Raising a 2-RDM bound without knowing the answer: one C–C π bond and two C–H σ bonds of acrylonitrile with its C2–C3 bond stretched to 3.45 Å

Acrylonitrile (C₃H₃N, SMILES C=CC#N, with its heavy atoms numbered from the left), with its C2–C3 bond stretched from 1.41 to 3.45 Å. Bond lengths in Å: C1–C2 1.33; C1–H6, C2–H7 1.08. We keep 6 electrons in 6 localized RHF/6-31G orbitals, and freeze the other 22. Filled in the mean field: 1 = σ(C2–H7), 2 = σ(C1–H6), 3 = π(C1–C2). Empty: 4 = π*(C1–C2), 5 = σ*(C1–H6), 6 = σ*(C2–H7).

H = Σ h_pq E_pq + ½ Σ (pq|rs)(E_pq E_rs − δ_qr E_ps), where E_pq = a_p†a_q + b_p†b_q, and a and b annihilate up and down electrons. Our bounds are for this finite model, defined by these rounded integrals, with h_pq = h_qp, (pq|rs) = (qp|rs) = (rs|pq) and all others zero. Repulsion integrals under 2 were replaced by their mean field. All energies are in millihartree.
h11 = −2843, h22 = −2740, h33 = −2477, h44 = −2257, h55 = −1762, h66 = −1871, h12 = −17, h15 = 8, h16 = −211, h25 = −194, h26 = −5, h34 = 52, h56 = −41
(11|11) = 700, (11|22) = 254, (11|33) = 400, (11|44) = 393, (11|55) = 238, (11|66) = 643, (22|22) = 678, (22|33) = 371, (22|44) = 421, (22|55) = 635, (22|66) = 243, (33|33) = 463, (33|44) = 469, (33|55) = 352, (33|66) = 370, (44|44) = 503, (44|55) = 401, (44|66) = 364, (55|55) = 651, (55|66) = 229, (66|66) = 654
(13|13) = 28, (14|14) = 31, (16|16) = 157, (23|23) = 19, (24|24) = 31, (25|25) = 153, (34|34) = 145, (35|35) = 11, (36|36) = 15, (45|45) = 19, (46|46) = 17
(11|12) = 3, (11|15) = −9, (11|16) = 28, (11|25) = 27, (11|26) = −3, (11|34) = −128, (11|56) = −7, (22|12) = −4, (22|15) = 2, (22|16) = 23, (22|25) = 11, (22|34) = 109, (22|56) = −4, (33|15) = −2, (33|16) = 78, (33|25) = 71, (33|26) = 3, (33|34) = −20, (44|16) = 79, (44|25) = 90, (44|26) = 2, (44|34) = 16, (44|56) = −2, (55|12) = −3, (55|15) = 4, (55|16) = 20, (55|25) = −26, (55|34) = 107, (55|56) = −4, (66|12) = 4, (66|15) = −7, (66|16) = −31, (66|25) = 24, (66|26) = −2, (66|34) = −111, (66|56) = −7
(12|16) = −4, (13|14) = −29, (13|24) = 4, (13|36) = 18, (13|45) = 2, (13|46) = −19, (14|24) = −7, (14|36) = −19, (14|45) = −4, (14|46) = 21, (15|16) = −3, (15|25) = −2, (15|34) = 4, (16|25) = 11, (16|26) = 2, (16|34) = −43, (23|24) = 22, (23|35) = 12, (23|45) = 16, (24|35) = 15, (24|36) = 2, (24|45) = 21, (24|46) = −4, (25|34) = 36, (35|45) = 14, (36|46) = −16, (45|46) = −2

We want a good lower bound on the energy E of the lowest singlet, and will compare with a trial state only at the end. The variational 2-RDM (two-electron reduced density matrix) lower bound, or bootstrap, is a semidefinite program. Its unknowns are the one- and two-body moments (expectation values), and it minimizes ⟨H⟩ under conditions that the true state meets. The moments that it finds, the minimizer, need not be those of any state. They can be taken real, and averaged over spin rotations and the changes of orbitals' signs that leave H unchanged. We start with the sum rules ⟨N⟩ = 6, ⟨E_pq N⟩ = 6⟨E_pq⟩ and ⟨S²⟩ = 0, and with ⟨O†O⟩ ≥ 0 for every O that removes two electrons (the P condition), adds two (Q) or moves one (G). At each step we try further conditions, going on to larger ones, up to a limit, if none gains much. We shortlist them by their results, and from that list keep the cheapest that gains at least two thirds as much as the best.

For orbital 1, say, α1 = a1†a1, β1 = b1†b1, α1′ = 1 − α1, n1 = E11, m1 = 2 − n1, S1 is its spin, and s1 projects on single occupation. Numbers are computed in floating point unless they are called proved. Proved bounds are rounded outwards. Unproved energies and gains can be off by 1 in their last digit, as we round them so that they add up. Working uses the printed numbers, an expectation value given without working uses the unrounded moments, and a 0 may be a small number rounded.

Step 1. P, Q and G give −10343.749. We show a few of the moments, rounded, in units of 10⁻⁴.
moment | meaning | minimizer
n4 | electrons in π*(C1–C2) | 1017
m3 | holes in π(C1–C2) | 1010
m1 | holes in σ(C2–H7) | 211
m3n4 | holes in π(C1–C2) times electrons in π*(C1–C2) | 1992
m1n6 | holes in σ(C2–H7) times electrons in σ*(C2–H7) | 406
m2n5 | holes in σ(C1–H6) times electrons in σ*(C1–H6) | 362
S1·S3 | spin correlation of σ(C2–H7) and π(C1–C2) | −15
S4·S5 | spin correlation of π*(C1–C2) and σ*(C1–H6) | −12
S2·S3 | spin correlation of σ(C1–H6) and π(C1–C2) | −11
E43² | a pair from π(C1–C2) to π*(C1–C2) | −4254
E61² | a pair from σ(C2–H7) to σ*(C2–H7) | −1892
E52² | a pair from σ(C1–H6) to σ*(C1–H6) | −1782

Erdahl's T1 condition is ⟨O†O + OO†⟩ ≥ 0 for any sum O of products of three annihilators. The three-body terms cancel. T2 is like T1, but for products of a creator followed by two annihilators. The negative eigenvalues of the whole T1 matrix, over spin orbitals, add up to −916 in those units, with most weight on products of the orbitals 245 (13%), 136 (12%), 234 (8%) and 334 (7%). Those of T2 add up to −4868, led by 4†34 (5%), 3†25 (5%), 4†16 (4%) and 3†34 (3%).

To find the numbered tests, we scan thousands of simple inequalities at the minimizer, and pick a few that it breaks, favouring short ones with a large estimated gain.

(1) The spin of π(C1–C2) can couple to σ(C2–H7) only while that holds one electron, and S1·S3 is −¾ in a singlet and ¼ in a triplet. So S1·S3 ≥ −¾ s1.
⟨¾ s1 + S1·S3⟩ = ¾(13) + (−15) = −5.25, which is impossible.

(2) The spin of σ(C1–H6) can't pair fully with π(C1–C2) and σ*(C1–H6) at once. They have spin j ≤ 1, and its product with a spin ½ is at least −(j + 1)/2. So S2·(S3 + S5) ≥ −s2.
⟨s2 + S2·S3 + S2·S5⟩ = 9 + (−11) + (−4) = −6, which is impossible.

T2′ extends T2 by letting each of its two squares add its own single annihilators, on any of the same orbitals, to O. Braces limit O to some orbitals. Three sets in braces give the orbitals for each of O's three factors. Doublet or quartet limits O to that spin. We can ask that a few orbitals have a positive reduced density matrix, with only the electron numbers and spins that the other orbitals can complete. Its higher moments are new unknowns, shared with any other condition on those orbitals.
A condition's cost is its number of Lagrange multipliers: one for an equation or inequality, and r(r + 1)/2 for each spin block with r rows, which makes 2034 for P, Q and G. Its least eigenvalue is that of its matrix at the current minimizer, in the moments' units, with a row for each distinct product of operators. Its gain is the rise in the bound when we add it and solve again. A density matrix has a row for each allowed state. Higher moments are chosen to make the least eigenvalue as large as possible, even where kept conditions share them.
To search for good orbitals for a type of condition, we estimate the gains of many choices, solve with up to three of the most promising, and list the best. Other candidates may just take the orbitals of a numbered test. In all we solve with 18 conditions, and list 9.
condition | cost | least eigenvalue | gain
(1) alone | 1 | – | 0.048
(1) for every choice of orbitals | 30 | – | 0.067
doublet T1 on {2,3}{2,3}{4,5} | 36 | −23 | 0.489
T1 on {2,4,5} | 37 | −12 | 0.432
(2) for every choice of orbitals | 60 | – | 0.144
density matrix of {2,3,5} | 105 | −1.7 | 0.727
doublet T2 on {2,5}†{2,5}{3,4} | 136 | −35 | 0.763
T1 on {2,3}{2,3,5}{2,4,5} | 146 | −29 | 1.446
T2′ on {1,2,3,6}†{2}{5} | 181 | −8.5 | 0.171
We keep T1 on {2,3}{2,3,5}{2,4,5}, and the bound rises to −10342.303.

Step 2. From here on we mostly pick moments that have changed a lot, or that a test below depends on.
moment | meaning | last minimizer | minimizer
m2m3 | holes in σ(C1–H6) times holes in π(C1–C2) | 117 | 78
m2n4 | holes in σ(C1–H6) times electrons in π*(C1–C2) | 148 | 101
m3n6 | holes in π(C1–C2) times electrons in σ*(C2–H7) | 132 | 124
S1·S3 | spin correlation of σ(C2–H7) and π(C1–C2) | −15 | −11
E53² | a pair from π(C1–C2) to σ*(C1–H6) | 375 | −105

The negative eigenvalues of T1 add up to −726, led by 136 (11%), 146 (10%), 134 (8%) and 346 (7%). Those of T2 add up to −3862, led by 4†16 (5%), 4†34 (4%), 3†16 (4%) and 3†34 (4%).

(3) This tests the amplitude for moving two electrons from σ(C2–H7) and π*(C1–C2) to π(C1–C2) and σ*(C2–H7) with the T1 operators u = b1a3a6, v = a1a3b6 and w = a1b1a4, writing (u,v) for ⟨u†v + vu†⟩.
(u,u) = ⟨β1α3α6 + β1′α3′α6′⟩ = ⟨α6 + β1′α3′ − β1′α6 − α3′α6⟩ = 106 + 34 − 101 − 29 = 10
(v,v) = ⟨α1α3β6 + α1′α3′β6′⟩ = ⟨β6 + α1′α3′ − α1′β6 − α3′β6⟩ = 106 + 27 − 101 − 33 = −1, which is already impossible
(w,w) = ⟨α1β1α4 + α1′β1′α4′⟩ = ⟨α4 + α1′β1′ − α1′α4 − β1′α4⟩ = 504 + 100 − 33 − 36 = 535
(u,v) = ⟨−a1†b6†b1a6⟩ = −3
(u,w) = ⟨−a3†a6†a4a1⟩ = −98
(v,w) = ⟨−a3†b6†b1a4⟩ = 9
For O = 6u + 3v + w, (O,O) = 36(10) + 9(−1) + 535 + 36(−3) + 12(−98) + 6(9) = −344, which is impossible.

(4) This tests the amplitude for moving two electrons from σ(C2–H7) and π*(C1–C2) to π(C1–C2) and σ*(C2–H7) with the T2 operators u = a3†a1a6, v = b4†a6b6 and w = b1†b3a6.
(u,u) = ⟨α1α3′α6 + α1′α3α6′⟩ = ⟨α1′ − α1′α3′ − α1′α6 + α3′α6⟩ = 105 − 27 − 104 + 29 = 3
(v,v) = ⟨β4′α6β6 + β4α6′β6′⟩ = ⟨β4 − β4α6 − β4β6 + α6β6⟩ = 504 − 38 − 31 + 101 = 536
(w,w) = ⟨β1′β3α6 + β1β3′α6′⟩ = ⟨β3′ − β1′β3′ + β1′α6 − β3′α6⟩ = 498 − 27 + 101 − 33 = 539
(u,v) = ⟨−a3†b6†b4a1⟩ = −89
(u,w) = ⟨a3†b3†b1a1⟩ = 43
(v,w) = ⟨−b1†b6†b4b3⟩ = −2
For O = 14u + 2v − w, (O,O) = 196(3) + 4(536) + 539 + 56(−89) − 28(43) − 4(−2) = −2909, which is impossible.

We solve with 17 conditions, and list 9.
condition | cost | least eigenvalue | gain
(3) alone | 1 | – | 0.347
(4) alone | 1 | – | 0.678
(3) with any coefficients | 6 | −7.7 | 0.382
T2 on {1,3,4}†{6}{1,3,6} | 141 | −21 | 0.866
T1 on {1,3,4,6} | 220 | −26 | 1.120
T2′ on {1,6}†{1,3,4}{1,3,4} | 372 | −31 | 0.670
doublet T1 on {1,3}{1,4,6}{1,2,3,6} | 378 | −28 | 1.290
T1 on {1,4}{1,3,6}{1,2,3,6} | 396 | −26 | 1.396
doublet T2 on {1,2,3,4}†{6}{1,3,4,6} | 406 | −25 | 1.008
We keep T1 on {1,3,4,6}, and the bound rises to −10341.183.

Step 3.
moment | meaning | last minimizer | minimizer
m1 | holes in σ(C2–H7) | 211 | 200
S1·S3 | spin correlation of σ(C2–H7) and π(C1–C2) | −11 | −24
S4·S6 | spin correlation of π*(C1–C2) and σ*(C2–H7) | −10 | −24
E42² | a pair from σ(C1–H6) to π*(C1–C2) | −372 | −484
E63² | a pair from π(C1–C2) to σ*(C2–H7) | 282 | −173

The negative eigenvalues of T1 add up to −812, led by 245 (13%), 136 (13%), 235 (7%) and 146 (7%). Those of T2 add up to −3754, led by 4†34 (4%), 4†16 (4%), 3†25 (4%) and 4†25 (4%).

(5) This tests the amplitude for moving an electron from σ(C2–H7) to σ*(C1–H6) with the T2 operators u = b1†a1a3, v = b1†a3a5 and w = b3†a1a2.
(u,u) = ⟨α1β1′α3 + α1′β1α3′⟩ = ⟨β1′ − α1′β1′ + α1′α3′ − β1′α3′⟩ = 100 − 85 + 19 − 35 = −1, which is already impossible
(v,v) = ⟨β1′α3α5 + β1α3′α5′⟩ = ⟨α3′ − β1′α3′ + β1′α5 − α3′α5⟩ = 494 − 35 + 17 − 24 = 452
(w,w) = ⟨α1α2β3′ + α1′α2′β3⟩ = ⟨β3′ + α1′α2′ − α1′β3′ − α2′β3′⟩ = 494 + 23 − 35 − 32 = 450
(u,v) = ⟨−a5†a1β1′ + a5†a1α3′⟩ = −(−1) + (−62) = −61
(u,w) = ⟨−a3†b3†b1a2⟩ = 54
(v,w) = 0
For O = 11u + v − w, (O,O) = 121(−1) + 452 + 450 + 22(−61) − 22(54) − 2(0) = −1749, which is impossible.

We solve with 16 conditions, and list 7.
condition | cost | least eigenvalue | gain
(5) alone | 1 | – | 0.159
density matrix of {2,4,5} | 105 | −0.62 | 0.421
T1 on {1,2,3,4} | 220 | −17 | 0.711
T1 on {1,4}{1,3,6}{1,2,3,6} | 396 | −16 | 0.381
T2′ on {1,2,3,4}†{6}{1,3,4} | 673 | −8.5 | 0.454
doublet T1 on {2,3}{1,5,6}{3,4,5,6} | 703 | −23 | 0.659
T1 on {3,4}{1,3,5}{1,2,4,6} | 808 | −28 | 1.011
We keep T1 on {1,2,3,4}, and the bound rises to −10340.472.

Step 4.
moment | meaning | last minimizer | minimizer
m1m2 | holes in σ(C2–H7) times holes in σ(C1–H6) | 86 | 55
m2n4 | holes in σ(C1–H6) times electrons in π*(C1–C2) | 137 | 104
n4n5 | electrons in π*(C1–C2) times electrons in σ*(C1–H6) | 116 | 91
E65 | an electron from σ*(C1–H6) to σ*(C2–H7) | 31 | 39
E63² | a pair from π(C1–C2) to σ*(C2–H7) | −173 | −272

The negative eigenvalues of T1 add up to −615, led by 136 (15%), 245 (15%), 235 (9%) and 146 (8%). Those of T2 add up to −2597, led by 4†34 (5%), 4†16 (4%), 3†34 (4%) and 5†45 (4%).

(6) This tests the amplitude for moving an electron from σ(C2–H7) to σ*(C1–H6) with the T1 operators u = a2a4a5, v = a2a4a6 and w = a1a2a4.
(u,u) = ⟨α2α4α5 + α2′α4′α5′⟩ = ⟨α2′ − α2′α4 − α2′α5 + α4α5⟩ = 89 − 25 − 81 + 17 = 0
(v,v) = ⟨α2α4α6 + α2′α4′α6′⟩ = ⟨α2′ − α2′α4 − α2′α6 + α4α6⟩ = 89 − 25 − 18 + 16 = 62
(w,w) = ⟨α1α2α4 + α1′α2′α4′⟩ = ⟨α4 + α1′α2′ − α1′α4 − α2′α4⟩ = 497 + 15 − 25 − 25 = 462
(u,v) = ⟨−a6†a5α2′ + a6†a5α4⟩ = −3 + (−8) = −11
(u,w) = ⟨−a5†a1α2′ + a5†a1α4⟩ = −0 + (−56) = −56
(v,w) = ⟨−a6†a1α2′ + a6†a1α4⟩ = −0 + (−4) = −4
For O = 12u + 2v + w, (O,O) = 144(0) + 4(62) + 462 + 48(−11) + 24(−56) + 4(−4) = −1178, which is impossible.

(7) This tests the amplitude for moving an electron from σ*(C1–H6) to σ*(C2–H7) with the T2 operators u = b5†a1a5 and v = b5†a1a6.
(u,u) = ⟨α1α5β5′ + α1′α5′β5⟩ = ⟨α5 − α1′α5 + α1′β5 − α5β5⟩ = 85 − 14 + 11 − 73 = 9
(v,v) = ⟨α1β5′α6 + α1′β5α6′⟩ = ⟨α6 + α1′β5 − α1′α6 − β5α6⟩ = 99 + 11 − 90 − 13 = 7
(u,v) = ⟨a6†a5 − a6†a5α1′ − a6†a5β5⟩ = 19 − (−1) − 0 = 20
For O = u − v, (O,O) = 9 + 7 − 2(20) = −24, which is impossible.

We solve with 16 conditions, and list 8.
condition | cost | least eigenvalue | gain
(7) alone | 1 | – | 0.063
T1 on {2}{4}{1,5,6} | 27 | −8.4 | 0.146
T2′ on {5}†{1,4,5}{1,4,6} | 274 | −11 | 0.139
doublet T1 on {2,5}{1,3,4}{2,5,6} | 300 | −17 | 0.366
T2 on {1,5,6} | 423 | −12 | 0.069
density matrix of {1,2,5,6} | 860 | −0.63 | 0.678
T1 on {2,3,4,5,6} | 875 | −17 | 0.502
T1 on {1,3,4}{2,4,5}{2,4,5,6} | 981 | −18 | 0.635
We keep the density matrix of {1,2,5,6}, and the bound rises to −10339.794.

Step 5.
moment | meaning | last minimizer | minimizer
m1m2 | holes in σ(C2–H7) times holes in σ(C1–H6) | 55 | 11
m2n6 | holes in σ(C1–H6) times electrons in σ*(C2–H7) | 66 | 11
n5n6 | electrons in σ*(C1–H6) times electrons in σ*(C2–H7) | 59 | 7
E43 | an electron from π(C1–C2) to π*(C1–C2) | 219 | 220
E51E34 | electrons from σ(C2–H7) to σ*(C1–H6) and from π*(C1–C2) to π(C1–C2) | 51 | 17

The negative eigenvalues of T1 add up to −122, led by 235 (12%), 245 (9%), 136 (9%) and 146 (9%). Those of T2 add up to −567, led by 4†34 (8%), 3†34 (7%), 4†25 (4%) and 4†16 (4%).

A triangle inequality says that the probabilities of an occupation pattern on three spin orbitals and of its opposite have a nonnegative sum.
We solve with 19 conditions, and list 11.
condition | cost | least eigenvalue | gain
doublet T1 on {2,5}{3,4}{2,5,6} | 136 | −4.2 | 0.111
T2′ on {2,3,4}†{2}{3,4,5} | 396 | −0.25 | 0.000
doublet T2 on {2,5}†{2,3,4}{3,4,5} | 406 | −1.6 | 0.036
all triangle inequalities | 440 | 0.51 | 0.000
T1 on {1,2,3,4,6} | 875 | −3.3 | 0.166
T1 on {2,4,5}{3,4,6}{1,2,4,5} | 981 | −5.4 | 0.166
doublet T1 | 2485 | −7.1 | 0.297
all of T1 | 2695 | −7.1 | 0.304
quartet T2 on {1,3,4,5,6}†{1,3,4,5,6}{2,3,4,5,6} | 2850 | −5.9 | 0.174
quartet T2 on {1,2,3,4,5}†{1,3,4,5,6}{2,3,4,5,6} | 2850 | −5.8 | 0.225
T2′ on {2,3,4,5} | 2928 | −3.4 | 0.078
We keep doublet T1, and the bound rises to −10339.497.

We stop here, as the conditions' gains have become small next to their total so far.

How much is still missing? The bound has risen by 4.252, while the sum of T2's negative eigenvalues, in units of 10⁻⁴, has gone from −4868 to −83. But that sum can't see what T2 itself misses, so a small one doesn't mean a small gap. To know, we need an upper bound.
A configuration lists the number of electrons in each orbital. The upper bound comes from a trial state, here the lowest singlet eigenvector, at −10339.104. Its main configurations, with their weights rounded down, are 222000 93.4%, 220200 4.4%, 022002 0.72%, 202020 0.65%, 121101 0.28%, 211110 0.19%. So the gap was 4.645 and is now 0.393, with 92% of it closed.

These five additions cost 3931. Leaving out each addition in turn would lose 0.000, 0.000, 0.000, 0.097 and 0.297. So T1 on {1,3,4,6}, for one, could now be dropped. For comparison, P, Q and G would leave 0.449 with all of T1 at a cost of 2695, or 0.044 with all of T2′ at a cost of 30201.

For the conditions that we kept, the Lagrange multipliers write H as a constant plus terms with nonnegative expectation values (a sum-of-squares certificate, too long to print). Rounding them and the trial state, checking in exact arithmetic and rounding the result outwards proves −10339.498 ≤ E ≤ −10339.103.
Evaluating the certificate in the trial state shows where the remaining gap is, rounded so as to add up: 0.022 in P, 0.012 in Q, 0.282 in G, 0.003 in T1 on {2,3}{2,3,5}{2,4,5}, 0.003 in T1 on {1,3,4,6}, 0.016 in the density matrix of {1,2,5,6} and 0.055 in doublet T1. The other condition has under 0.001.